A lower bound worked in full for H₂CNCH₂, (3e, 3o)

The model geometry is planar C2v, with these bond lengths in Å: each C–N 1.32; C1–H1, C2–H4 1.09; C1–H2, C2–H3 1.10. Angles: C2–N–C1 120°, H1–C1–N 119°, H2–C1–N 123°. Dihedral: C2–N–C1–H1 180°. H is the Coulomb Hamiltonian of 3 electrons in the 3 natural orbitals of a ²A₂ CASSCF/cc-pVDZ solution, with 10 inner orbitals (6 a₁, 4 b₂) kept full.

Orbitals (C2v labels; main atomic weights):
1 (b₁): π(C–N); N 2p 53%, C 2p 47%
2 (a₂): nonbonding π; C 2p 99%
3 (b₁): π*(C–N); C 2p 53%, N 2p 47%

With E_pq = Σ_σ a†_pσ a_qσ, and leaving out the constant energy of the nuclei and inner orbitals, H = Σ h_pq E_pq + ½ Σ (pq|rs)(E_pq E_rs − δ_qr E_ps). The integrals below, rounded to whole millihartrees (mEh), define this finite model, whose lower bounds say nothing about the continuum. Those not related to them by permutation symmetry are zero.
h₁₁ = −1261, h₂₂ = −936, h₃₃ = −850, h₁₃ = 108
(11|11) = 459, (22|22) = 389, (33|33) = 468, (11|22) = 362, (11|33) = 453, (22|33) = 372
(12|12) = 88, (13|13) = 116, (23|23) = 100
(11|13) = −88, (12|23) = 89, (13|22) = 28, (13|33) = −83

Enclose its lowest doublet energy E by a trial state and a certificate short enough to check.

Energy bounds are rounded outwards (lower ones down, upper ones up), and floors on eigenvalues and the certificate's constant are rounded down. Gaps come from the printed energies.

The determinant Φ with occupations |210⟩ has E₀ = 2h₁₁ + h₂₂ + (11|11) + 2(11|22) − (12|12) = −2363. These orthogonal functions have its spin:
E₃₂E₂₁Φ, with squared norm 2 and coupling to Φ h₁₃ + (11|13) + (12|23) + (13|22) = 137
E₃₁²Φ/2, with coupling to Φ (13|13) = 116, lies −2h₁₁ + 2h₃₃ − (11|11) + (33|33) − 2(11|22) + 2(22|33) + (12|12) − (23|23) = 839 above it
On Φ and these, H − E₀ has the lower triangle [0; 137, 1002; 116, −125, 839]. The coefficients 1, −0.14, −0.15 give E ≤ −2363 − 39.8933/1.0617 ≤ −2400.57. Full CI, which is numerically exact, gives E ≤ −2407.894, so the correlation energy E₀ − E is 44.894 mEh.

On 3 electrons, H is a sum over pairs of K = (h + h′)/2 + v, where h and h′ act on the pair's two electrons and v is their repulsion. A doublet has on average 1.5 singlet and 1.5 triplet pairs. Each costs at least K's lowest eigenvalue for its spin (the D condition). The normalized pair 11 has 2×(−1261)/2 + 459 = −802.0, and 12 has (−1261 − 936)/2 + 362 ± 88. Here are K's blocks, as rounded lower triangles, each with a floor on its eigenvalues that was proved by exact elimination.
Singlet 11, 13, 22, 33: [−802.0; −48.1, −486.5; 88.0, 125.9, −547.0; 116.0, −41.0, 100.0, −382.0] ≥ −859.1
Singlet 12, 23: [−648.5; 171.0, −421.0] ≥ −740.2
Triplet 12, 23: [−824.5; 7.0, −621.0] ≥ −824.8
Triplet 13: −718.5
So E ≥ −1.5×859.1 − 1.5×824.8 ≥ −2525.9, a gap of 263% of the correlation energy.

Holes give the Q condition. The full shell has the Fock elements F₁₁ = −1261 + 459 + 2×362 − 88 + 2×453 − 116 = 624, F₂₂ = −936 + 389 + 2×362 − 88 + 2×372 − 100 = 733, F₃₃ = −850 + 468 + 2×453 − 116 + 2×372 − 100 = 1052 and F₁₃ = −96, and the energy tr(h + F) = −638. Its 3 holes have −F for h and the same repulsion, and form 1.5 singlet and 1.5 triplet pairs.
Singlet 11, 13, 22, 33: [−165.0; −56.6, −269.0; 88.0, 125.9, −344.0; 116.0, −49.5, 100.0, −584.0] ≥ −650.4
Singlet 12, 23: [−228.5; 165.0, −420.5] ≥ −515.4
Triplet 12, 23: [−404.5; 13.0, −620.5] ≥ −621.3
Triplet 13: −501.0
So E ≥ −638 − 1.5×650.4 − 1.5×621.3 ≥ −2545.6, a gap of 307%.

Subtracting squares first does better. Let γ_pq = ⟨E_pq⟩ and Γ_pq,rs = Σ_στ ⟨a†_pσ a†_qτ a_sτ a_rσ⟩ = Γ_qp,sr = Γ_rs,pq in a real state, so that ⟨H⟩ = Σ h_pq γ_pq + ½ Σ (pr|qs) Γ_pq,rs. ‖B‖² is ⟨B†B⟩ summed over any spin components, and P†_pq = a†_p↑a†_q↓ + a†_q↑a†_p↓ (one term if p = q).
s₁ = ‖P†₁₂ + 0.27P†₂₃‖² = 2.1458 − γ₁₁ − 1.0729γ₂₂ − 0.0729γ₃₃ − 0.54γ₁₃ + Γ₁₂,₁₂ + Γ₁₂,₂₁ + 0.0729Γ₂₃,₂₃ + 0.0729Γ₂₃,₃₂ + 0.54Γ₁₂,₂₃ + 0.54Γ₁₂,₃₂
s₂ = ‖P†₁₁ + 0.99P†₂₂ + 0.21P†₃₃‖² = 2.0242 − γ₁₁ − 0.9801γ₂₂ − 0.0441γ₃₃ + 0.5Γ₁₁,₁₁ + 0.49005Γ₂₂,₂₂ + 0.02205Γ₃₃,₃₃ + 0.99Γ₁₁,₂₂ + 0.21Γ₁₁,₃₃ + 0.2079Γ₂₂,₃₃
s₃ = ‖P†₁₁ − 0.4P†₁₃ + 0.21P†₃₃‖² = 1.3641 − 1.16γ₁₁ − 0.2041γ₃₃ + 0.968γ₁₃ + 0.5Γ₁₁,₁₁ + 0.16Γ₁₃,₁₃ + 0.16Γ₁₃,₃₁ + 0.02205Γ₃₃,₃₃ − 0.8Γ₁₁,₁₃ + 0.21Γ₁₁,₃₃ − 0.168Γ₁₃,₃₃
s₄ = ‖P†₂₂ − 0.95P†₁₁ − 0.2P†₃₃‖² = 1.9425 − 0.9025γ₁₁ − γ₂₂ − 0.04γ₃₃ + 0.45125Γ₁₁,₁₁ + 0.5Γ₂₂,₂₂ + 0.02Γ₃₃,₃₃ − 0.95Γ₁₁,₂₂ + 0.19Γ₁₁,₃₃ − 0.2Γ₂₂,₃₃
s₅ = ‖P†₁₃ + 0.38P†₁₁ + 0.08P†₃₃‖² = 2.1508 − 1.1444γ₁₁ − 1.0064γ₃₃ − 0.92γ₁₃ + 0.0722Γ₁₁,₁₁ + Γ₁₃,₁₃ + Γ₁₃,₃₁ + 0.0032Γ₃₃,₃₃ + 0.76Γ₁₁,₁₃ + 0.0304Γ₁₁,₃₃ + 0.16Γ₁₃,₃₃

In ⟨H⟩ − 157.7s₁ − 109.4s₂ − 118.1s₃ − 39.9s₄ − 62s₅, these coefficients change:
constant: −2.1458×157.7 − 2.0242×109.4 − 1.3641×118.1 − 1.9425×39.9 − 2.1508×62 ≥ −931.8
γ₁₁: −1261 + 157.7 + 109.4 + 1.16×118.1 + 0.9025×39.9 + 1.1444×62 ≈ −749.94
γ₂₂: −936 + 1.0729×157.7 + 0.9801×109.4 + 39.9 ≈ −619.68
γ₃₃: −850 + 0.0729×157.7 + 0.0441×109.4 + 0.2041×118.1 + 0.04×39.9 + 1.0064×62 ≈ −745.58
γ₁₃: 216 + 0.54×157.7 − 0.968×118.1 + 0.92×62 ≈ 243.88
Γ₁₁,₁₁: 229.5 − 0.5×109.4 − 0.5×118.1 − 0.45125×39.9 − 0.0722×62 ≈ 93.27
Γ₁₂,₁₂: 362 − 157.7 = 204.3
Γ₁₂,₂₁: 88 − 157.7 = −69.7
Γ₁₃,₁₃: 453 − 0.16×118.1 − 62 ≈ 372.1
Γ₁₃,₃₁: 116 − 0.16×118.1 − 62 ≈ 35.1
Γ₂₂,₂₂: 194.5 − 0.49005×109.4 − 0.5×39.9 ≈ 120.94
Γ₂₃,₂₃: 372 − 0.0729×157.7 ≈ 360.5
Γ₂₃,₃₂: 100 − 0.0729×157.7 ≈ 88.5
Γ₃₃,₃₃: 234 − 0.02205×109.4 − 0.02205×118.1 − 0.02×39.9 − 0.0032×62 ≈ 227.99
Γ₁₁,₁₃: −176 + 0.8×118.1 − 0.76×62 = −128.64
Γ₁₁,₂₂: 88 − 0.99×109.4 + 0.95×39.9 ≈ 17.6
Γ₁₁,₃₃: 116 − 0.21×109.4 − 0.21×118.1 − 0.19×39.9 − 0.0304×62 ≈ 58.76
Γ₁₂,₂₃: 178 − 0.54×157.7 ≈ 92.84
Γ₁₂,₃₂: 56 − 0.54×157.7 ≈ −29.16
Γ₁₃,₃₃: −166 + 0.168×118.1 − 0.16×62 ≈ −156.08
Γ₂₂,₃₃: 100 − 0.2079×109.4 + 0.2×39.9 ≈ 85.24
Sharing each, unrounded, among its equal moments gives new integrals, and a new K.
Singlet 11, 13, 22, 33: [−563.40; −4.74, −340.55; 17.60, 125.87, −377.80; 58.76, −24.14, 85.24, −289.61] ≥ −575.49
Singlet 12, 23: [−550.21; 92.81, −233.62] ≥ −575.42
Triplet 12, 23: [−410.81; 0.03, −410.63] ≥ −410.82
Triplet 13: at least −410.77
So E ≥ −931.8 − 1.5×575.49 − 1.5×410.82 ≥ −2411.27, a gap of 7.5%, and with the short trial state −2411.27 ≤ E ≤ −2400.57.

What each square buys, with the weights optimized afresh each time:
square | E ≥ with those up to it | E ≥ with all but it
s₁ | −2449.1 | −2516.5
s₂ | −2426.0 | −2436.5
s₃ | −2416.7 | −2425.0
s₄ | −2415.2 | −2415.8
s₅ | −2411.2 | −2415.2

A semidefinite program over all squares of aa, a†a† and a†a (DQG) certifies −2410.39 (a gap of 5.6%, in 0.01 s). Adding T1 and T2′, the sums of two squares of cubic operators whose three-electron terms cancel, gives −2407.895 (exact but for rounding).